Stretching zero-point energy of methylthiirane

Consider the 6 bonds to hydrogen of methylthiirane (SMILES CC1CS1), leaving out all other motion: 1 is C–H (1.101 Å, a = 1.93 Å⁻¹); 2 is C–H (1.101 Å, a = 1.93 Å⁻¹); 3 is C–H (1.104 Å, a = 1.95 Å⁻¹); 4 is C–H (1.097 Å, a = 1.96 Å⁻¹); 5 is C–H (1.096 Å, a = 1.95 Å⁻¹); 6 is C–H (1.095 Å, a = 1.95 Å⁻¹). With Δrᵢ a bond's extension and aᵢ its Morse parameter, let xᵢ = aᵢΔrᵢ ∈ ℝ, pᵢ = −i∂/∂xᵢ and yᵢ = 1 − exp(−xᵢ). Wilson's kinetic matrix and B3LYP/def2-SVP force constants, rounded and without couplings under 0.4%, give symmetric matrices g and f. In cm⁻¹, H = p·gp + y·fy, with

p·gp = 67.5(p₁² + p₂²) + 68.9(p₃² + p₅² + p₆²) + 69.7p₄² − 3.2(p₁p₂ + p₁p₃) − 3.4p₂p₃ − 4.4p₅p₆,
y·fy = 35800y₁² + 36000y₂² + 34300y₃² + 35300y₄² + 36100y₅² + 36300y₆² + 400y₁y₃.

Bound its lowest eigenvalue E. All claims are about this model, not about experiment.

Bounds, including any figure marked "at least", are rounded outwards (lower ones down, upper ones up); within lower bounds, ε and d·η/2 are rounded up, and the bonds' energies down. The percentages below come from the printed numbers.

Uncoupled, each bond would be a Morse oscillator with energy √(gᵢᵢfᵢᵢ) − gᵢᵢ/4, in all 1537.6346 + 1541.9707 + 1520.0681 + 1551.1444 + 1559.8895 + 1564.2522 = 9274.9595. Since |2gᵢⱼpᵢpⱼ| ≤ ε(gᵢᵢpᵢ² + gⱼⱼpⱼ²) for ε = |gᵢⱼ|/√(gᵢᵢgⱼⱼ), and likewise for f, paying for the cross terms leaves the shares (0.952, 0.951, 0.951, 1, 0.968, 0.968) of the gᵢᵢ and (0.994, 1, 0.994, 1, 1, 1) of the fᵢᵢ. So E ≥ 1496.12 + 1504.12 + 1478.27 + 1551.14 + 1535 + 1539.29 = 9103.94, and with one quantum in bond 3 the next level is at least 11962.19.

Completing a square with any vector field F(x) gives p·gp ≥ div F − F·g⁻¹F. Take F = N(y − η) for a matrix N with diagonal d, so that div F = Σdᵢ(1 − yᵢ), and put η = f⁻¹d/2. What remains is a quadratic form, and

E ≥ tr N − d·η/2 whenever f − Nᵀg⁻¹N ⪰ 0.

For N = diag(1521.8, 1520.6, 1503.7, 1568.5, 1551.7, 1556) that matrix has the pivots 1450, 1220, 0.543, 3.12, 1120, 2.57, and E ≥ 9222.3 − 99.30. The choice N = √(gf) makes the matrix vanish. Its trace is half the sum of the harmonic frequencies 3027.7, 3107.6, 3119.4, 3137.1, 3152.5, 3208.8, which before their rounding is at least 9376.6096. It has d = (1554.23, 1558.61, 1537.00, 1568.57, 1576.91, 1581.28) and η = (0.0216, 0.0216, 0.0223, 0.0222, 0.0218, 0.0218), whose unrounded values give d·η/2 ≤ 102.6303.

From above, take the product of exp(−bᵢ(1 − mᵢ)xᵢ + bᵢyᵢ), with b = (23.03, 23.09, 22.31, 22.5, 22.89, 22.95) and means ⟨y⟩ = m = (0.0216, 0.0217, 0.0223, 0.0222, 0.0218, 0.0218). Its energy is 4585.77 (kinetic) + 4586.67 (variances) + 102.71 (m·fm). Ritz's method multiplies it by polynomials in y. Each distance below is to the best opposite bound, 9273.988167 or 9273.988168, relative to the anharmonic correction 102.6303.

method | bound | distance | time
N diagonal | ≥ 9123.00 | 147% | 20 ms
N on bonds that meet (14 entries) | ≥ 9273.9793 | 0.0086% | 20 ms
N full (36 entries) | ≥ 9273.9793 | 0.0086% | 7 ms
degree 0 (1 function) | ≤ 9275.2 | 1.2% | 30 ms
degree 2 (28 functions) | ≤ 9274.006 | 0.017% | 30 ms
degree 4 (210 functions) | ≤ 9273.988192 | 2.4×10⁻⁵% | 50 ms
degree 6 (924 functions) | ≤ 9273.988168 | 9.7×10⁻⁷% | 60 ms

Temple's inequality, with the variance 0.001589 at degree 6 and the next level's bound 11962.19, gives E ≥ 9273.988167. That beats the full N. So 9273.988167 ≤ E ≤ 9273.988168 for methylthiirane, and the uncoupled value is too high by at least 0.97.

Forcing some entries of N to zero, and maximizing its trace again, shows what the 5 kinds of pair with the largest |NᵢⱼNⱼᵢ| are worth; the loss is the fall in the lower bound. Couplings are relative to the geometric mean of the diagonal, and the correlation of the y's is the Ritz state's.

pairs | bonds | in g | in f | correlation | loss
(5,6) | C–H, C–H | −0.032 | 0 | −0.016 | 49
(2,3) | C–H, C–H | −0.025 | 0 | −0.012 | 38
(1,2) | C–H, C–H | −0.024 | 0 | −0.012 | 36
(1,3) | C–H, C–H | −0.023 | 0.006 | −0.015 | 27
(1,4) | C–H, C–H | 0 | 0 | 0.000 | <0.3

For other masses, recalculate the full N, and the Ritz value at degree 6 with b and m adapted to the new g. A deuteron on bond 1 makes g₁₁ = 36.37 and 8868.0095 ≤ E ≤ 8868.0195. A deuteron on bond 2 makes g₂₂ = 36.37 and 8866.9060 ≤ E ≤ 8866.9161. A deuteron on bond 3 makes g₃₃ = 37.12 and 8872.6736 ≤ E ≤ 8872.6836. A deuteron on bond 4 makes g₄₄ = 37.6 and 8865.5113 ≤ E ≤ 8865.5202. A deuteron on bond 5 makes g₅₅ = 37.12 and 8862.1802 ≤ E ≤ 8862.1900. A deuteron on bond 6 makes g₆₆ = 37.12 and 8861.0194 ≤ E ≤ 8861.0293. In this model deuterium therefore prefers bond 6 (C–H), by at least 1.1 cm⁻¹.

Gaps and ratios use the printed bounds unless stated. Intermediate decimals and uncertified values are each rounded from full precision. The final lower bound is from Temple's inequality.